Proving the ground-state spin of a ring of 7 sites with bonds to first and second neighbours as a hopping varies

The seven sites have one orbital each, and the 14 bonds are 1–2–…–7, 1–3, 1–6, 1–7, 2–4, 2–7, 3–5, 4–6 and 5–7. The Hamiltonian is H = −t Σ hᵢⱼ + U Σ nᵢ↑nᵢ↓, where hᵢⱼ = Σσ (c†ᵢσ cⱼσ + h.c.) hops along a bond. Here t = 1 and U = 6, so energies are in units of t.

Let H(λ) be this Hamiltonian with the hopping on 1–3, 1–6, 2–4, 2–7, 3–5, 4–6 and 5–7 multiplied by λ. E(S) is the finite model's lowest energy with eight electrons and total spin S. Which spin is lowest at each point of 0.2 ≤ λ ≤ 1?

Lower bounds are rounded down, intervals where the spin is proved are rounded inwards, and those that contain a crossing outwards. Percentages come from the printed intervals.

Values on a grid prove nothing in between, but each E is a minimum of functions linear in λ, and so is concave. It therefore lies above the chord through any two lower bounds, between their points, and below the straight line ⟨H(λ)⟩ of any one trial state, whose slope is that state's hopping energy on the scaled bonds per unit λ. The lower bounds below come from verified Cholesky factorizations (the numbers of multiplets are 490 for S = 0 and 588 for S = 1; 1.1 s in all), and the lines from the lowest state at each point, rounded upwards.

λ | E(0) ≥ | line above E(0) | E(1) ≥ | line above E(1) | other spins ≥
0.2 | 2.1490 | 1.9308 + 1.0914λ | 2.0248 | 1.8446 + 0.9019λ | 2.9632
0.32 | 2.1393 | 2.3778 − 0.745λ | 2.1257 | 1.8804 + 0.7669λ | 2.7985
0.335 | 2.1275 | 2.4017 − 0.8179λ | 2.1370 | 1.8887 + 0.7414λ | 2.7751
0.4 | 2.0640 | 2.5193 − 1.1379λ | 2.1279 | 2.6848 − 1.3921λ | 2.6674
0.5 | 1.9255 | 2.7411 − 1.631λ | 1.9806 | 2.7592 − 1.5569λ | 2.4854
0.65 | 1.5361 | 3.3428 − 2.7793λ | 1.5504 | 3.6356 − 3.2078λ | 2.1820
0.684 | 1.4404 | 3.3885 − 2.8479λ | 1.4404 | 3.6743 − 3.2658λ | 2.1090
0.7 | 1.3946 | 3.4104 − 2.8795λ | 1.3879 | 3.6925 − 3.2921λ | 2.0741
1 | 0.4506 | 3.8375 − 3.3867λ | 0.3362 | 4.0302 − 3.6939λ | 1.2927

The lines above E(1) from λ = 0.7 and 1 meet at λ ≈ 0.84047, at a height of 0.9256. The nearest rival chord, under E(0), is at 0.9526 there and clears both ends too, so S = 1 on that whole interval. Between λ = 0.32 and 0.335, the chord under E(0) minus the line 1.8804 + 0.7669λ above E(1) goes from 0.013492 to −0.0098115, which gives S = 1 from 0.32 up to 0.328. Between λ = 0.335 and 0.32, the chord under E(1) minus the line 2.4017 − 0.8179λ above E(0) goes from 0.0092965 to −0.014272, which gives S = 0 from 0.335 down to 0.3291. The points were chosen one at a time, each near the middle of a long stretch that was still open. Using every interval's chords and the lines from its two ends, they decide this much:

point added | proved | share of the range left open
0.2 and 1 | S = 1 on (0.2, 0.24) and (0.928, 1) | 86%
0.5 | S = 1 on (0.2, 0.275) and (0.847, 1); S = 0 on (0.463, 0.533) | 63%
0.7 | S = 1 on (0.2, 0.275) and (0.69, 1); S = 0 on (0.463, 0.618) | 33%
0.4 | S = 1 on (0.2, 0.293) and (0.69, 1); S = 0 on (0.362, 0.618) | 18%
0.65 | S = 1 on (0.2, 0.293) and (0.686, 1); S = 0 on (0.362, 0.681) | 9.3%
0.32 | S = 1 on (0.2, 0.327) and (0.686, 1); S = 0 on (0.338, 0.681) | 2.0%
0.335 | S = 1 on (0.2, 0.3287) and (0.6858, 1); S = 0 on (0.3291, 0.6815) | 0.59%
0.684 | S = 1 on (0.2, 0.3287) and (0.6843, 1); S = 0 on (0.3291, 0.6836) | 0.14%

The triplet and the singlet cross somewhere in 0.3287 ≤ λ ≤ 0.3291. At λ = 0.335 their lines' slopes are 0.7414 and −0.8179, so raising λ favours the singlet. The singlet and the triplet cross somewhere in 0.6836 ≤ λ ≤ 0.6843. At λ = 0.684 their lines' slopes are −2.8479 and −3.2658, so raising λ favours the triplet.